Weighted Anderson clusters for the spin-1 Heisenberg chain of linear tetramers

Each cell n ∈ ℤ has spins aₙ, bₙ, cₙ and dₙ of length 1 (ħ = 1), and

H = Σₙ [aₙ·bₙ + cₙ·dₙ + 0.5 bₙ·cₙ + 0.25 dₙ·aₙ₊₁].

Bound the ground-state energy per cell, e, by sharing each coupling among its copies in a finite cluster, equally and then optimally.

Gaps and percentage ranges come from the printed, rounded bounds, and the ranges are rounded outwards (lower ends down, upper ends up).

If the translates of K add up to H, then e is at least K's lowest level. All bounds are verified and rounded outwards. On the consecutive sites a₁, b₁, c₁, d₁, a₂, b₂ (written a₁…b₂), equal shares give

K = (1/2) (a₁·b₁ + a₂·b₂ + b₁·c₁) + c₁·d₁ + (1/4) d₁·a₂.

The lowest sectors of K begin at −4.30004 for total spin 0 (15 multiplets), −3.983 for 1 (36), −3.391 for 2 (40) and −2.504 for 3 (29). So e ≥ −4.301.

The lowest multiplet has ⟨a₁·b₁⟩ = −1.84 and ⟨a₂·b₂⟩ = −1.94. To first order, moving part of a positive coupling to a copy with a higher mean raises the level. Optimizing and rounding gives

K = a₁·b₁ + c₁·d₁ + 0.5 b₁·c₁ + 0.25 d₁·a₂.

The lowest sectors of K begin at −4.279 for total spin 0, −4.279 for 1, −4.279 for 2 and −3.421 for 3. So e ≥ −4.279. These shares leave b₂ out altogether.

Matrix-product states of bond dimension χ give e ≤ −3.858 (χ = 2), −4.2203 (χ = 4), −4.2232 (χ = 8) and −4.2247 (χ = 16 to 48). For 8 of the 16 clusters tried, picked by their results, the table has the lower bound with equal shares, that level's total spin, and the bound with optimized shares. A gap is the distance to −4.2247 as a fraction of |e| ≈ 4.2247.

cluster | spins | states | equal shares | total spin | gap | optimized | gap | time
a₁…a₂ | 5 | 243 | −4.279 | 1 | 1.3% | −4.279 | 1.3% | 0.01 s
b₁…b₂ | 5 | 243 | −4.379 | 1 | 3.7% | −4.379 | 3.7% | 0.01 s
c₁…c₂ | 5 | 243 | −4.379 | 1 | 3.7% | −4.379 | 3.7% | 0.01 s
d₁…d₂ | 5 | 243 | −4.279 | 1 | 1.3% | −4.279 | 1.3% | 0.01 s
d₁…a₃ | 6 | 729 | −4.261 | 0 | 0.86% | −4.261 | 0.86% | 0.01 s
a₁…c₂ | 7 | 2187 | −4.292 | 1 | 1.6% | −4.240 | 0.36% | 0.04 s
a₁…d₂ | 8 | 6561 | −4.274 | 0 | 1.2% | −4.240 | 0.36% | 0.09 s
a₁…a₃ | 9 | 19683 | −4.253 | 1 | 0.67% | −4.2299 | 0.12% | 0.4 s

So −4.2299 ≤ e ≤ −4.2247. The lower bound comes from the row a₁…a₃, by a separate certificate that is not printed. Optimized, a₁…c₂ already beats the −4.253 of nine spins with equal shares. The cluster b₁…b₂, which cuts a₁·b₁ on the left and b₂·c₂ on the right, leaves an optimized gap of 0.1543, which is 2.8 times the 0.0543 of a₁…a₂, which cuts d₀·a₁ on the left and a₂·b₂ on the right. On a₁…c₂ optimizing gains 0.052. With the rest kept equal, reweighting aₙ·bₙ alone recovers 91% of the unrounded gain; bₙ·cₙ alone, 88% (separate gains need not add up).

On a₁…a₃, the rounded shares below, listed from left to right, prove e ≥ −4.2300. This cluster's −4.2299 in the table above uses the shares before rounding. At the optimum, some state of the lowest level gives all copies of a term one mean. The means are uncertified.

term | copies' means at equal shares | new shares | common mean at the optimum | trial state
aₙ·bₙ | −1.91, −1.86 | 0.06, 0.94 | −1.875 | −1.883
cₙ·dₙ | −1.88, −1.81 | 0.44, 0.56 | −1.871 | −1.883
bₙ·cₙ | −0.71, −0.77 | 0.12, 0.38 | −0.737 | −0.716
dₙ·aₙ₊₁ | −0.42, −0.82 | 0.18, 0.07 | −0.462 | −0.406

The classical energy is −2.75, so fluctuations deepen it by 53.6 to 53.9%. Linear spin-wave theory gives −3.9575, above [−4.2299, −4.2247].

With coupling J on dₙ·aₙ₊₁, the cluster a₁…b₂ has these rounded best shares. The upper bounds use χ ≤ 16.

J | equal-share bound | shares of aₙ·bₙ | e ≥ | e ≤
0.125 | −4.247 | 1, 0 | −4.202 | −4.187
0.375 | −4.387 | 0.7, 0.3 | −4.383 | −4.288
0.5 | −4.501 | 0.5, 0.5 | −4.501 | −4.377
0.75 | −4.783 | 0.25, 0.75 | −4.773 | −4.626